A donor in a parabolic dot and a magnetic field

The confinement has ω_x = 0.5, ω_y = 0.5 and ω_z = 0.5, and B = 3 lies along z. In effective atomic units and without spin, H = ½(p + A)² + 0.125x² + 0.125y² + 0.125z² − 1/r, with A = (−1.5y, 1.5x, 0). Enclose E, the lowest level with L_z = m = −3 and even parity under z → −z, in the 3D continuum.

Bounds, including intermediate ones, are rounded outwards (lower ones down, upper ones up). Gaps and percentages come from the printed numbers.

In this sector H = H₀ − 1/r with H₀ = ½p² + 1.25ρ² + 0.125z² − 4.5, where ρ² = x² + y². Its transverse frequency is 1.58114. Its spectrum in the sector starts at E₀ = 4·1.58114 + 0.5·0.5 − 4.5 ≈ 2.075.

Dropping the harmonic terms leaves the Coulomb level n = 4, so E ≥ −1/32 − 4.5. By the diamagnetic inequality, 0.265(p + A)² − 1/r ≥ −0.5/0.53. The rest of H is at least 1.1920, so E ≥ 0.2486. The tangent 1.25ρ² ≥ 4.663 − 4.34875/ρ² turns |m| = 3 into 0.55 and n into 1.55, so dropping the well in z, E ≥ −0.0452. Giving 0.0475p² to the attraction puts its level n = 4 at −0.03125/0.095. Then H₀ − 0.0475p² starts at 6.57456·√0.905 − 4.5 ≥ 1.7544. Together, E ≥ 1.4254. From above, the trial function r³ e^(−λr) with nℓ = 4f has ⟨H⟩ = 0.5λ² − 0.25λ − 4.5 + 25.3125/λ², and λ = 2.7 gives E ≤ 1.9423.

To prove E ≥ ε, show that H − ε has no negative eigenvalue. For a share t of the kinetic energy, write H − ε = [t(p² + λ²)/2 − 1/r] + W. The bracket is diagonal in the Sturmians, which are Coulomb functions with the common exponent λ and ⟨1/r⟩ = 1. Its entries are tλn − 1, with n = radial nodes + ℓ + 1, so only the first few are negative. If W ≥ 0, then W ≥ WP(PWP)⁻¹PW for any projector P (Aronszajn), and with P on a few Sturmians that leaves a finite matrix. For one function φ, with w = ⟨s, Wφ⟩ on each Sturmian s, the determinant changes sign, so that one negative eigenvalue is lifted, if ⟨φ, Wφ⟩ + Σw²/(tλn − 1) < 0. Sturmians left out of a table have w = 0.

Take t = 0.0793, λ = 3 and ε = 1.451. Then H₀ − 0.03965p² starts at 6.57456·√0.9207 − 4.5 ≥ 1.8084. That is at least ε + tλ²/2 = 1.80785, so W ≥ 0. For the single Sturmian φ with nℓ = 4f,
  Wφ = [11.0484/r − 10.451 + 1.25ρ² + 0.125z²]φ.
The table has each operator's element between s and φ at λ = 1. By scaling, w is their sum with the weights −10.451/3 ≈ −3.483667, 1.25/3³ ≈ 0.04629630 and 0.125/3³ ≈ 0.004629630, plus 11.0484 for s = φ.
s (nℓ) | overlap | ρ² | z² | w | tλn − 1 | w²/(tλn − 1)
4f | 4 | 80 | 10 | 0.86373 | −0.0484 | −15.414
5f | −√2 | −60√2 | −15√2/2 | 0.94917 | 0.1895 | 4.7542
6f | 0 | 40 | 5 | 1.8750 | 0.4274 | 8.2256
6h | 0 | −8√5 | 8√5 | −0.74536 | 0.4274 | 1.2999
7f | 0 | −4√30/3 | −√30/6 | −0.34233 | 0.6653 | 0.17615
7h | 0 | 4√15/3 | −4√15/3 | 0.21517 | 0.6653 | 0.069590
The last column and ⟨φ, Wφ⟩ = 0.86373 add up to −0.025 < 0. That lifts the bracket's only negative entry, so E ≥ 1.451.

Now P takes all Sturmians with n ≤ N. The upper bound is Rayleigh–Ritz's in the same shells, with its own λ, and both are checked in interval arithmetic.
N | functions | λ | t | lower | upper | gap/binding | seconds, given λ
4 | 1 | 3 | 0.0793 | 1.451 | 1.95 | 0.82 | 0.01
5 | 2 | 4 | 0.0547 | 1.454 | 1.70 | 0.41 | 0.01
6 | 4 | 3 | 0.0781 | 1.4611 | 1.544 | 0.14 | 0.02
8 | 9 | 4 | 0.05372 | 1.4654 | 1.486 | 0.034 | 0.03
10 | 16 | 4 | 0.05349 | 1.46838 | 1.4718 | 0.0056 | 0.04
13 | 30 | 5 | 0.03827 | 1.469066 | 1.46927 | 3.4e-4 | 0.04
17 | 56 | 5 | 0.03827 | 1.4691194 | 1.4691282 | 1.5e-5 | 0.06
23 | 110 | 5 | 0.038 | 1.469126377 | 1.469126435 | 9.6e-8 | 0.05
With E₀ ≈ 2.0745553203, the binding energy obeys 0.605428885 ≤ E₀ − E ≤ 0.605428944, and relative gaps use its lower end. The earlier lower bounds fall short of the best upper one by 991% (free atom), 202% (diamagnetic inequality), 250% (tangent), 7.2% (shared kinetic energy) and 3.0% (one-function projection).

Keeping only the lowest angular momenta, at N = 17 and the same λ, with t searched afresh:
max ℓ | its weight in ψ at N = 23 (uncertified) | lower | upper
3 | 0.9077 | 1.459 | 1.61
5 | 0.0822 | 1.4681 | 1.494
7 | 0.0090 | 1.46899 | 1.4733
9 | 9.6e-4 | 1.469091 | 1.46974
11 | 9.9e-5 | 1.469113 | 1.469208

The best Ritz function's moments (uncertified), with the first trial's in brackets, are ⟨1/r⟩ ≈ 0.619 (0.675), ⟨ρ²⟩ ≈ 2.43 (2.74) and ⟨z²⟩ ≈ 0.794 (0.343).

Varying B:
B | E₀ | binding at least | at most
1.05 | 1.575 | 0.43812 | 0.43814
2.1 | 1.752 | 0.53405 | 0.53406
3 | 2.075 | 0.60542 | 0.60543
4.2 | 2.585 | 0.68568 | 0.68569

The sector's lowest level of H + gρ² is concave in g, and its slope is the mean ⟨ρ²⟩. So the chords between lower bounds at ±g and E ≤ 1.469126435 enclose that mean.
g | lower at g | lower at −g | mean ≥ | ≤
0.4 | 2.376171287 | 0.405607949 | 2.26 | 2.66
0.04 | 1.565659148 | 1.371078313 | 2.413 | 2.452
0.004 | 1.478846662 | 1.459390943 | 2.4300 | 2.4339
The magnetic moment is −dE/dB = 1.5 − 0.75⟨ρ²⟩, so it lies between −0.3255 and −0.3225.